Comparing three shapes by bounds, starting from the π electrons of the molecule N=NOC=O with its N2–N1–H6 angle at 80°

The molecule CH₂N₂O₂ (SMILES N=NOC=O, with its heavy atoms numbered from the left), with its N2–N1–H6 angle set to 80°. Bond lengths in Å: N1–N2 1.17; C–O5 1.20. We keep 6 electrons in 5 localized RHF/6-31G orbitals, and freeze the other 32. Filled in the mean field: 1 = π(N1–N2), 2 = p(O3), 3 = π(C–O5). Empty: 4 = π*(N1–N2), 5 = π*(C–O5).
H = Σ h_pq E_pq + ½ Σ (pq|rs) (E_pq E_rs − δ_qr E_ps), where E_pq = a†_p↑ a_q↑ + a†_p↓ a_q↓. It is defined by these rounded integrals, in millihartree, with h_pq = h_qp and (pq|rs) = (qp|rs) = (rs|pq). Any others are small, and are set to zero.
h11 = −2065, h22 = −2390, h33 = −2095, h44 = −1697, h55 = −1771, h12 = −66, h13 = 5, h14 = 111, h15 = 5, h23 = −57, h24 = −42, h25 = 74, h34 = 3, h35 = −13, h45 = −2
(11|11) = 540, (11|22) = 268, (11|33) = 185, (11|44) = 553, (11|55) = 196, (22|22) = 703, (22|33) = 268, (22|44) = 280, (22|55) = 372, (33|33) = 601, (33|44) = 186, (33|55) = 505, (44|44) = 587, (44|55) = 199, (55|55) = 543
(12|12) = 4, (14|14) = 180, (23|23) = 9, (24|24) = 16, (25|25) = 59, (35|35) = 146, (45|45) = 2
(11|12) = 2, (11|13) = 5, (11|14) = −12, (11|15) = 13, (11|23) = −3, (11|24) = −35, (11|25) = −23, (11|34) = 11, (11|35) = 6, (22|12) = 4, (22|13) = −4, (22|14) = −50, (22|15) = −3, (22|23) = −2, (22|24) = 67, (22|25) = −119, (22|34) = −2, (22|35) = 59, (22|45) = −24, (33|12) = −2, (33|13) = −5, (33|15) = −8, (33|23) = −12, (33|24) = 12, (33|25) = 60, (33|34) = −17, (33|35) = −107, (33|45) = 9, (44|13) = 6, (44|15) = 14, (44|23) = −4, (44|24) = −37, (44|25) = −26, (44|34) = 12, (44|35) = 6, (55|12) = −2, (55|13) = −8, (55|14) = −12, (55|15) = −12, (55|23) = 14, (55|24) = 25, (55|25) = 45, (55|34) = −11, (55|35) = 18
(12|14) = −23, (12|25) = −2, (13|14) = 6, (13|35) = −3, (14|15) = 2, (14|24) = −7, (14|25) = 12, (14|34) = 2, (14|35) = −8, (14|45) = 9, (15|24) = −2, (15|25) = −3, (15|35) = −4, (23|25) = 9, (23|35) = 31, (24|25) = −16, (24|34) = −2, (24|35) = 7, (24|45) = −4, (25|34) = −2, (25|35) = −2, (25|45) = 9, (34|35) = 7, (35|45) = −7

H′ is for the same electrons at another shape. The molecule CH₂N₂O₂ (SMILES N=NOC=O, with its heavy atoms numbered from the left), with its N2–N1–H6 angle set to 100°. Bond lengths in Å: N1–N2 1.17; C–O5 1.20. The orbitals are named as before.
H′ has the same form, plus the constant −121 for the change in the energy of the nuclei and frozen electrons:
h11 = −2047, h22 = −2384, h33 = −2093, h44 = −1691, h55 = −1767, h12 = −64, h13 = 5, h14 = 107, h15 = 5, h23 = −56, h24 = −42, h25 = 74, h34 = 3, h35 = −12, h45 = −2
(11|11) = 539, (11|22) = 266, (11|33) = 185, (11|44) = 552, (11|55) = 196, (22|22) = 703, (22|33) = 267, (22|44) = 281, (22|55) = 373, (33|33) = 602, (33|44) = 186, (33|55) = 503, (44|44) = 586, (44|55) = 199, (55|55) = 543
(12|12) = 4, (14|14) = 180, (23|23) = 9, (24|24) = 16, (25|25) = 60, (35|35) = 145, (45|45) = 2
(11|12) = 3, (11|13) = 5, (11|14) = −7, (11|15) = 13, (11|23) = −3, (11|24) = −35, (11|25) = −22, (11|34) = 11, (11|35) = 6, (22|12) = 3, (22|13) = −4, (22|14) = −50, (22|15) = −3, (22|23) = −3, (22|24) = 68, (22|25) = −119, (22|34) = −2, (22|35) = 59, (22|45) = −25, (33|12) = −2, (33|13) = −5, (33|15) = −9, (33|23) = −12, (33|24) = 12, (33|25) = 60, (33|34) = −16, (33|35) = −107, (33|45) = 9, (44|12) = 2, (44|13) = 5, (44|14) = −3, (44|15) = 14, (44|23) = −4, (44|24) = −37, (44|25) = −27, (44|34) = 12, (44|35) = 6, (55|12) = −3, (55|13) = −8, (55|14) = −12, (55|15) = −13, (55|23) = 14, (55|24) = 25, (55|25) = 46, (55|34) = −11, (55|35) = 19
(12|14) = −23, (12|25) = −2, (13|14) = 6, (13|35) = −3, (14|15) = 2, (14|24) = −6, (14|25) = 12, (14|34) = 2, (14|35) = −8, (14|45) = 9, (15|23) = −2, (15|24) = −2, (15|25) = −3, (15|35) = −4, (23|25) = 10, (23|35) = 31, (24|25) = −16, (24|34) = −2, (24|35) = 7, (24|45) = −4, (25|34) = −2, (25|35) = −2, (25|45) = 9, (34|35) = 7, (35|45) = −7

H″ is for the same electrons at another shape. The molecule CH₂N₂O₂ (SMILES N=NOC=O, with its heavy atoms numbered from the left), with its N2–N1–H6 angle set to 120°. Bond lengths in Å: N1–N2 1.17; C–O5 1.20. The orbitals are named as before.
H″ has the same form, plus the constant −200 for the change in the energy of the nuclei and frozen electrons:
h11 = −2042, h22 = −2373, h33 = −2079, h44 = −1692, h55 = −1755, h12 = −64, h13 = 5, h14 = 105, h15 = 5, h23 = −56, h24 = −43, h25 = 73, h34 = 3, h35 = −12, h45 = −2
(11|11) = 539, (11|22) = 266, (11|33) = 185, (11|44) = 552, (11|55) = 195, (22|22) = 702, (22|33) = 268, (22|44) = 283, (22|55) = 372, (33|33) = 600, (33|44) = 186, (33|55) = 504, (44|44) = 586, (44|55) = 200, (55|55) = 543
(12|12) = 4, (14|14) = 180, (23|23) = 9, (24|24) = 17, (25|25) = 59, (35|35) = 145, (45|45) = 2
(11|12) = 2, (11|13) = 5, (11|14) = −5, (11|15) = 13, (11|23) = −3, (11|24) = −36, (11|25) = −22, (11|34) = 12, (11|35) = 6, (22|12) = 3, (22|13) = −4, (22|14) = −50, (22|15) = −3, (22|23) = −2, (22|24) = 69, (22|25) = −118, (22|34) = −2, (22|35) = 59, (22|45) = −25, (33|12) = −2, (33|13) = −4, (33|15) = −9, (33|23) = −11, (33|24) = 12, (33|25) = 60, (33|34) = −17, (33|35) = −106, (33|45) = 9, (44|12) = 2, (44|13) = 5, (44|14) = −6, (44|15) = 14, (44|23) = −4, (44|24) = −37, (44|25) = −27, (44|34) = 13, (44|35) = 7, (55|12) = −3, (55|13) = −7, (55|14) = −12, (55|15) = −12, (55|23) = 14, (55|24) = 26, (55|25) = 45, (55|34) = −11, (55|35) = 19
(12|14) = −23, (12|25) = −2, (13|14) = 6, (13|35) = −3, (14|15) = 2, (14|24) = −5, (14|25) = 12, (14|34) = 2, (14|35) = −8, (14|45) = 9, (15|24) = −2, (15|25) = −3, (15|35) = −4, (23|25) = 9, (23|35) = 31, (24|25) = −16, (24|34) = −2, (24|35) = 7, (24|45) = −4, (25|34) = −2, (25|35) = −2, (25|45) = 9, (34|35) = 7, (35|45) = −7

In its lowest singlet level, is the middle shape the lowest of the three, the highest, or neither? Prove the answer. The answer is for these Hamiltonians, not the real molecule. The exact low levels and their states were computed first, by diagonalization. No proof relies on them, but they were used to pose the problem, and help to choose where to start. A ket such as |2u2d0⟩ is the normalized, spin-adapted configuration with those occupations n1, n2, …, where u and d are single electrons that raise and lower the running spin by ½ (Condon–Shortley phases, creators in orbital order). Numbers are shown rounded, so 0.00 need not be exactly zero, and bounds are rounded outwards. Any number whose inputs aren't all shown comes from unrounded values, and a list of the lowest or largest may stop within a tie.

Setting up
E₁ ≤ E₂ ≤ … are the levels of H on the 50 singlet configurations of 6 electrons.
Measure energies from ⟨22200|H|22200⟩ = 2h11 + 2h22 + 2h33 + (11|11) + (22|22) + (33|33) + 4(11|22) + 4(11|33) + 4(22|33) − 2(12|12) − 2(23|23) = −2·2065 − 2·2390 − 2·2095 + 540 + 703 + 601 + 4·268 + 4·185 + 4·268 − 2·4 − 2·9 = −8398. The mean field of |22200⟩, F_pq = h_pq + Σ_r n_r [(pq|rr) − ½(pr|rq)], has F11 = −623, F22 = −628, F33 = −597, F44 = 145, F55 = 170, F12 = −64, F23 = −77 and F45 = −25, with the rest at most 3 in size.
The lowest diagonal energies:
  |22200⟩ at 0
  ⟨2u2d0|H|2u2d0⟩ = F44 − F22 − (22|44) + 2(24|24) = 145 + 628 − 280 + 2·16 = 525 (p(O3) → π*(N1–N2))
  |2u20d⟩ at 544, |22u0d⟩ at 554
E′₁ ≤ E′₂ ≤ … are the levels of H′ on the 50 singlet configurations of 6 electrons. In the working for a level of H′, every H and integral refers to H′. The mean field of |22200⟩ in H′ has F11 = −610, F22 = −628, F33 = −596, F44 = 151, F55 = 172, F12 = −62, F23 = −77 and F45 = −27, with the rest at most 3 in size.
The lowest diagonal energies:
  |22200⟩ at −81
  ⟨2u2d0|H′|2u2d0⟩ = −81 + F44 − F22 − (22|44) + 2(24|24) = −81 + 151 + 628 − 281 + 2·16 = 449 (p(O3) → π*(N1–N2))
  |2u20d⟩ at 466, |22u0d⟩ at 474
E″₁ ≤ E″₂ ≤ … are the levels of H″ on the 50 singlet configurations of 6 electrons. In the working for a level of H″, every H and integral refers to H″. The mean field of |22200⟩ in H″ has F11 = −605, F22 = −616, F33 = −582, F44 = 153, F55 = 183, F12 = −63, F23 = −75 and F45 = −27, with the rest at most 3 in size.
The lowest diagonal energies:
  |22200⟩ at −99
  ⟨2u2d0|H″|2u2d0⟩ = −99 + F44 − F22 − (22|44) + 2(24|24) = −99 + 153 + 616 − 283 + 2·17 = 421 (p(O3) → π*(N1–N2))
  |2u20d⟩ at 446, |22ud0⟩ at 450, |22u0d⟩ at 452

Second-order estimates
A configuration with coupling r that lies Δ higher should lower a state by the gain √(Δ²/4 + r²) − Δ/2 ≈ r²/Δ. Summed gains steer the work but prove nothing:
  E₁ from |22200⟩: 0 − 38.2 for |02220⟩ (r = 180, Δ = 811) − 22 for |22002⟩ (r = 146, Δ = 950) − 4.5 for the rest = −65
  E′₁ from |22200⟩: −81 − 39 for |02220⟩ (r = 180, Δ = 799) − 21 for |22002⟩ (r = 145, Δ = 959) − 4.6 for the rest = −146
  E″₁ from |22200⟩: −99 − 39 for |02220⟩ (r = 180, Δ = 793) − 21.7 for |22002⟩ (r = 145, Δ = 947) − 4.5 for the rest = −164

So try to prove E′₁ − E₁ < 0, which takes an upper bound on E′₁ and a lower bound on E₁.

A trial state for E′₁
Let ψ be the normalized lowest state in a trial space of selected configurations, with the mean μ (an upper bound), the residual r = (H − μ)ψ and the variance σ² = |r|². Select |22200⟩. Then μ = −81.0 and σ² = 59300. Each addition cancels its share of σ², but brings new residuals.
Candidates to add:
  |22002⟩ (π(C–O5)² → π*(C–O5)²): r = 145, Δ = 959, gain 21, share 35%
  |20202⟩: r = 60, Δ = 1474, gain 2.4, share 6%
  |02220⟩ (π(N1–N2)² → π*(N1–N2)²): r = 180, Δ = 799, gain 39, share 55%
Add |02220⟩, the best one of these for μ. Then μ = −119.68 and σ² = 27100. Instead, |22002⟩ gives μ = −102.4, σ² = 38900; |20202⟩ gives μ = −83.4, σ² = 55700.

A lower bound on E₁
The bootstrap bounds an operator from below by writing it, at fixed electron number and spin, as a constant plus spin-summed squares |O|² = O†O of combinations of aa, a†a† or a†a (the P, Q and G conditions). Its certificates are checked exactly but not printed. The bootstrap of H itself gives E₁ ≥ −67.2. Below, P†_pq creates a normalized singlet pair. In |22200⟩ the squares add up to 67.2, with 32 from densities, 2 from spin densities, 18 from hole pairs and the rest from electron pairs. That includes 25 from 243|E_14 + 0.2E_41 + 0.2E_25 + …|² and 11 from 390|P†_33 + 0.4P†_22 + 0.2P†_23 + 0.2P†_55 + …|².

Hence E′₁ − E₁ ≤ −119.6 + 67.2 = −52.4, which is below 0.

To second order, E′₁ ≈ −145. So try to prove E″₁ − E′₁ < 0, which takes an upper bound on E″₁ and a lower bound on E′₁.

A trial state for E″₁
Select |22200⟩. Then μ = −99.0 and σ² = 59200.
Candidates to add:
  |22002⟩ (π(C–O5)² → π*(C–O5)²): r = 145, Δ = 947, gain 22, share 36%
  |20202⟩: r = 59, Δ = 1473, gain 2.4, share 6%
  |02220⟩ (π(N1–N2)² → π*(N1–N2)²): r = 180, Δ = 793, gain 39, share 55%
This step's goal is to bring the upper bound on E″₁ below −157.4. Steps of one configuration were tried first, but the best falls short of that. Add |22002⟩ and |02220⟩, the best two of these for μ. Then μ = −157.9 and σ² = 9430.

A lower bound on E′₁
The bootstrap of H′ itself gives E′₁ ≥ −148.1. In |22200⟩ the squares add up to 67.1, with 32 from densities, 2 from spin densities, 19 from hole pairs and the rest from electron pairs. That includes 25 from 239|E_14 + 0.2E_41 + 0.2E_25 + …|² and 11 from 391|P†_33 + 0.4P†_22 + 0.2P†_23 − 0.2P†_35 + 0.2P†_55 + …|².

Hence E″₁ − E′₁ ≤ −157.9 + 148.1 = −9.8, which is below 0. The middle shape is neither the lowest nor the highest of the three.